Building a superpotential for a sum of inverse powers in two dimensions, one function at a time

In the continuum in two dimensions, H = −∇² + V(r) (ħ = 1, mass ½), with V(r) = −4/r + 6/r^(3/2). Bound the lowest level E with m = 0 and with |m| = 1 by factorizing H. Errors are relative to the binding energy.

Bounds are rounded outwards (lower ones down, upper ones up). Errors come from the printed numbers, unless stated otherwise.

For m = 0 and any φ(r), let A = d/dr − 1/(2r) + φ. On reduced radial functions H = A†A + L, where L = V + φ′ + φ/r − φ², so E ≥ inf L (Barta), as A†A ≥ 0. If the solution of Au = 0 has a finite norm and energy, it gives the upper bound ⟨L⟩. Maximizing inf L is a convex problem. Of 27 candidate terms, each step adds the one that does best and can be rounded and proved in interval arithmetic, with near ties going to the shorter formula. A few of the others, picked by rank, are compared with it, using unrounded and uncertified optima. The tables give each step's bounds, L at a few radii, and the time to round and prove the lower bound. Errors are measured from the middle of the node count's interval.

1. Alone, r/√(400 + r²) leaves an error of 21%. Using r/(400 + r²) instead would make it about the same, and using r e^(−0.0025r²) instead would make it about the same. With φ = 0.4r/√(400 + r²), L = 6/r^(3/2) − 4/r + 0.8/√(400 + r²) − 0.16r²/(400 + r²) − 0.4r²/(400 + r²)^(3/2) ≥ −0.237, tightest at r ≈ 5.4. Here u = √r exp(−0.4√(400 + r²)).
2. Adding e^(−0.5r) removes 83% of the error. That gain would be 65% as large with r e^(−0.5r), 26% with 1/(2 + r) and 6.0% with r/√(4 + r²). With φ = 0.4r/√(400 + r²) − 1.74e^(−0.5r), L = 6/r^(3/2) − 4/r + 0.8/√(400 + r²) − 1.74e^(−0.5r)/r + 0.87e^(−0.5r) − 0.16r²/(400 + r²) + 1.392r e^(−0.5r)/√(400 + r²) − 3.0276e^(−r) − 0.4r²/(400 + r²)^(3/2) ≥ −0.2024, tightest at r ≈ 8.7. Here u = √r exp(−0.4√(400 + r²) − 3.48e^(−0.5r)).
3. Adding e^(−0.2r) removes 55% of the error. That gain would be 89% as large with r e^(−0.5r), 71% with 1/r^(3/4) and 62% with r/√(4 + r²). With φ = 0.407r/√(400 + r²) − 1.35e^(−0.5r) − 0.136e^(−0.2r), φ′ = 162.8/(400 + r²)^(3/2) + 0.675e^(−0.5r) + 0.0272e^(−0.2r) and L ≥ −0.1984, tightest at r ≈ 2.9 and 7.3.
4. Adding r/(4 + r²) removes 56% of the error. That gain would be 80% as large with r e^(−0.0025r²). With φ = 0.36r/√(400 + r²) − 1.16e^(−0.5r) − 0.57e^(−0.2r) + 0.91r/(4 + r²), φ′ = 144/(400 + r²)^(3/2) + 0.58e^(−0.5r) + 0.114e^(−0.2r) − 0.91(2 + r)(r − 2)/(4 + r²)² and L ≥ −0.1966, tightest at r ≈ 3.7 and 9.3.
5. Adding 1/√r removes 87% of the error. That gain would be 102% as large with 1/r^(3/4) (which couldn't be rounded and proved). With φ = 0.38r/√(400 + r²) − 1.286e^(−0.5r) − 0.794e^(−0.2r) + 2.342r/(4 + r²) − 0.3759/√r, φ′ = 152/(400 + r²)^(3/2) + 0.643e^(−0.5r) + 0.1588e^(−0.2r) − 2.342(2 + r)(r − 2)/(4 + r²)² + 0.18795/r^(3/2) and L ≥ −0.19537, tightest at r ≈ 4.1, 7.8 and 14.

A validated node count gives −0.1951896 < E < −0.1951895.
step | lower | error | upper | error | L(2) | L(5.2) | L(8) | L(12) | L(20) | time
1 | −0.237 | 21% | 0.152 | 178% | 0.159 | −0.236 | −0.222 | −0.202 | −0.192 | 30 ms
2 | −0.2024 | 3.7% | −0.19433 | 0.44% | −0.1994 | −0.1868 | −0.2019 | −0.1980 | −0.1916 | 50 ms
3 | −0.1984 | 1.6% | −0.1941 | 0.56% | −0.1653 | −0.1960 | −0.1981 | −0.1934 | −0.1923 | 50 ms
4 | −0.1966 | 0.72% | −0.19430 | 0.46% | −0.1415 | −0.1959 | −0.1964 | −0.1964 | −0.1958 | 90 ms
5 | −0.19537 | 0.092% | −0.195123 | 0.034% | −0.19409 | −0.19529 | −0.19536 | −0.19533 | −0.19433 | 0.1 s

Refitting without one term multiplies the final unrounded error by 18 (r/√(400 + r²)), 68 (e^(−0.5r)), 21 (e^(−0.2r)), 12 (r/(4 + r²)) and 7.7 (1/√r). At step 5 the dual optimum (uncertified), the lowest-energy distribution that these terms can't rule out, puts probabilities 0.007, 0.182, 0.592 and 0.219 at r ≈ 1.68, 4.07, 7.83 and 13.9. Its ⟨r⟩ ≈ 8.43 and ⟨V⟩ ≈ −0.221 compare with the true 8.44 and −0.222.

For |m| = 1, L = V + φ′ + 3φ/r − φ².

1. Alone, r/(400 + r²) leaves an error of 4.2%. Using r e^(−0.0025r²) instead would make it 1.1 times as large, and using r/√(100 + r²) instead would make it 1.3 times as large. With φ = 11.8r/(400 + r²), L = 6/r^(3/2) − 4/r + 47.2/(400 + r²) − 162.84r²/(400 + r²)² ≥ −0.182, tightest at r ≈ 6.9 and 14. Here u = r^(3/2) (400 + r²)^(−5.9).
2. Adding e^(−0.5r) removes 84% of the error. That gain would be 45% as large with r e^(−0.5r). With φ = 10.8r/(400 + r²) − 0.8e^(−0.5r), L = 6/r^(3/2) − 4/r − 2.4e^(−0.5r)/r + 0.4e^(−0.5r) + 43.2/(400 + r²) − 0.64e^(−r) + 17.28r e^(−0.5r)/(400 + r²) − 138.24r²/(400 + r²)² ≥ −0.1759, tightest at r ≈ 9.1. Here u = r^(3/2) (400 + r²)^(−5.4) exp(−1.6e^(−0.5r)).
3. Adding r e^(−0.0025r²) removes 68% of the error. That gain would be 77% as large with r/√(400 + r²). With φ = 15.7r/(400 + r²) − 0.804e^(−0.5r) − 0.01214r e^(−0.0025r²), φ′ = −15.7(20 + r)(r − 20)/(400 + r²)² + 0.402e^(−0.5r) + 0.0000607(r² − 200)e^(−0.0025r²) and L ≥ −0.17508, tightest at r ≈ 3.6, 8.7 and 16.

A validated node count gives −0.1746994 < E < −0.1746993.
step | lower | error | upper | error | L(3) | L(6) | L(9.2) | L(13) | L(20) | time
1 | −0.182 | 4.2% | −0.1690 | 3.3% | −0.0720 | −0.1810 | −0.1811 | −0.1817 | −0.1757 | 20 ms
2 | −0.1759 | 0.69% | −0.17457 | 0.074% | −0.1733 | −0.1753 | −0.1758 | −0.1750 | −0.1653 | 30 ms
3 | −0.17508 | 0.22% | −0.174653 | 0.027% | −0.17339 | −0.17469 | −0.17506 | −0.17503 | −0.17486 | 50 ms

At step 3 the dual optimum (uncertified), the lowest-energy distribution that these terms can't rule out, puts probabilities 0.08, 0.75 and 0.17 at r ≈ 3.63, 8.62 and 16.2. Its ⟨r⟩ ≈ 9.51 and ⟨V⟩ ≈ −0.215 compare with the true 9.59 and −0.214.

These factorizations alone put the excitation energy between 0.02004 and 0.02072.